Ten strictly correlated electrons in an exponential dot with a dome-shaped core

In the continuous plane, ten electrons have a density ρ that is the sum of a part ∝ √(1 − r²/4) for r < 2, holding 1, and a part ∝ exp(−2r/3), holding 9. Pairs at distance d repel with w = exp(−d/5)/d. V is the least mean repulsion of any plan, a joint distribution of the 10 positions with density ρ.

Bounds on V are rounded outwards (lower ones down, upper ones up), and percentages come from the printed numbers unless stated otherwise.

A first bound uses only ∫r²ρ = 1·1.6 + 9·13.5 = 123.1. As Σ_{i<j} d² = 10Σ|r_i|² − |Σr_i|², the mean d² of the 45 pairs is at most (2/9)·123.1 ≈ 27.36, and since w is falling and convex in d², V is at least 45 times w at that d²: V ≥ 3.02.

Upper bounds. The mean number N(r) within r is 1, 2, … at r = 0.744, 1.13, 1.47, 1.82, 2.26, 2.79, 3.43, 4.28, 5.64. Cut ρ into 2000 thin annuli of equal weight, deal them into 200 equally likely configurations, optimize each one's angles and rotate it at random. Placing electrons at N(r) = t, 1 + t, 2 + t, … for 0 < t < 1 gives V ≤ 7.4292, the zigzag t, 2 − t, 2 + t, 4 − t, 4 + t, … gives 7.3655, and annealing the deal gives 7.3475 (13 s).

Lower bounds. Suppose w ≥ g = u(r) + u(r′) + Σ_{l≤L} K_l(r, r′) cos lθ at all radii and mutual angles θ, where each kernel K_l is positive semidefinite. Summed over all pairs and self-pairs, its term is a sum of squared multipole moments, which average at least those of ρ (zero for l > 0). So V ≥ 9∫ρu + ½∬ρρK₀ − ½Σ∫ρK_l(r, r). A semidefinite program finds g in 18 radial splines, and interval arithmetic checks it everywhere, lowering it slightly where needed. Gaps to the best plan are relative to its repulsion:
L | unknowns | V ≥ | gap | time | g at r = r′ = 2.3
0 | 171 | 4.7848 | 35% | 5 s | 0.087
1 | 342 | 6.6462 | 9.5% | 9 s | 0.157 + 0.095 cos θ
2 | 513 | 7.1854 | 2.2% | 10 s | 0.200 + 0.156 cos θ + 0.042 cos 2θ
3 | 684 | 7.3176 | 0.41% | 11 s | 0.225 + 0.193 cos θ + 0.068 cos 2θ + 0.017 cos 3θ
4 | 855 | 7.3311 | 0.22% | 11 s | 0.235 + 0.209 cos θ + 0.081 cos 2θ + 0.025 cos 3θ + 0.005 cos 4θ
6 | 1197 | 7.3322 | 0.21% | 18 s | 0.234 + 0.207 cos θ + 0.080 cos 2θ + 0.025 cos 3θ + 0.005 cos 4θ
Terms of g under 0.0005 in size are left out.

So 7.3322 ≤ V ≤ 7.3475. What follows is uncertified. In the best plan, multipole fluctuations account for 3% of the unrounded gap (l = 0), 10% (l = 1), 4% (l = 2), 5% (l = 3) and 6% (l = 4). The rest is any other l, w − g on the plan's pairs, and discretization.

The bound's derivative approximates the Kantorovich potential v = δV/δρ; a trap −v would balance the repulsion. The last three columns are averages over the best plan, for an electron at r and for the count within r:
r | N(r) | ρ | v − v(8.6) | outward force | distance to nearest neighbour | count's variance
0.31 | 0.20 | 0.64 | 3.04 | 0.35 | 1.5 | 0.16
0.56 | 0.61 | 0.55 | 2.92 | 0.60 | 1.4 | 0.24
0.97 | 1.57 | 0.44 | 2.63 | 0.82 | 1.4 | 0.32
1.3 | 2.50 | 0.36 | 2.36 | 0.87 | 1.5 | 0.43
1.7 | 3.67 | 0.27 | 2.02 | 0.83 | 1.6 | 0.33
2 | 4.46 | 0.17 | 1.78 | 0.77 | 1.8 | 0.51
2.5 | 5.47 | 0.12 | 1.43 | 0.64 | 2.1 | 0.42
3.1 | 6.51 | 0.081 | 1.09 | 0.50 | 2.4 | 0.43
3.8 | 7.48 | 0.051 | 0.785 | 0.36 | 2.9 | 0.52
4.8 | 8.46 | 0.026 | 0.484 | 0.24 | 3.6 | 0.25
6.6 | 9.40 | 0.0078 | 0.172 | 0.12 | 5.0 | 0.24
8.6 | 9.80 | 0.0021 | 0 | 0.060 | 6.9 | 0.16

How closely the rounded series for g follow w at r = r′ = 2.3:
θ | w | L = 1 | L = 2 | L = 4 | L = 6
15° | 1.477 | 0.249 | 0.387 | 0.527 | 0.523
30° | 0.662 | 0.239 | 0.356 | 0.454 | 0.451
45° | 0.399 | 0.224 | 0.310 | 0.360 | 0.358
60° | 0.274 | 0.205 | 0.257 | 0.272 | 0.270
75° | 0.204 | 0.182 | 0.204 | 0.204 | 0.203
90° | 0.160 | 0.157 | 0.158 | 0.159 | 0.159
105° | 0.132 | 0.132 | 0.123 | 0.131 | 0.131
120° | 0.113 | 0.110 | 0.101 | 0.113 | 0.113
150° | 0.093 | 0.075 | 0.086 | 0.092 | 0.092
180° | 0.087 | 0.062 | 0.086 | 0.087 | 0.087

Each program's dual is a relaxed pair distribution. In any plan 10 + 2⟨Σ_{i<j} cos lθ⟩ is a mean square, but these distributions need to keep it nonnegative only for l ≤ L:
l | L = 1 | L = 2 | L = 4 | L = 6 | plan
1 | 0.1 | 0.4 | 0.7 | 0.7 | 0.4
2 | −70 | 1.3 | 0.8 | 0.8 | 0.4
3 | 33 | −54 | 2.7 | 2.9 | 2.2
4 | 74 | 46 | 9 | 7 | 4
5 | −24 | 6 | 14 | 13 | 3
6 | −33 | 45 | 27 | 31 | 33

Some of the plan's configurations, as radii and angles from the outermost, with their repulsion before rounding:
5.8 at 0°, 5.1 at 119°, 4.2 at 276°, 3.9 at 200°, 2.0 at 27°, 1.8 at 92°, 1.6 at 318°, 1.4 at 163°, 1.3 at 242°, 0.22 at 40°: repulsion 7.33
6.9 at 0°, 4.8 at 139°, 4.0 at 281°, 3.3 at 211°, 2.4 at 34°, 1.9 at 97°, 1.7 at 329°, 1.2 at 167°, 1.1 at 254°, 0.38 at 43°: repulsion 7.35
7.6 at 0°, 4.7 at 154°, 3.7 at 289°, 2.9 at 221°, 2.7 at 42°, 2.1 at 105°, 1.7 at 340°, 1.2 at 172°, 0.96 at 264°, 0.50 at 56°: repulsion 7.36
8.6 at 0°, 4.4 at 162°, 3.6 at 291°, 3.0 at 48°, 2.7 at 226°, 2.1 at 110°, 1.8 at 347°, 1.1 at 174°, 0.90 at 275°, 0.61 at 55°: repulsion 7.34
6.2 at 0°, 6.0 at 180°, 2.8 at 302°, 2.8 at 57°, 2.8 at 237°, 2.7 at 122°, 1.4 at 0°, 1.4 at 180°, 0.70 at 271°, 0.69 at 89°: repulsion 7.40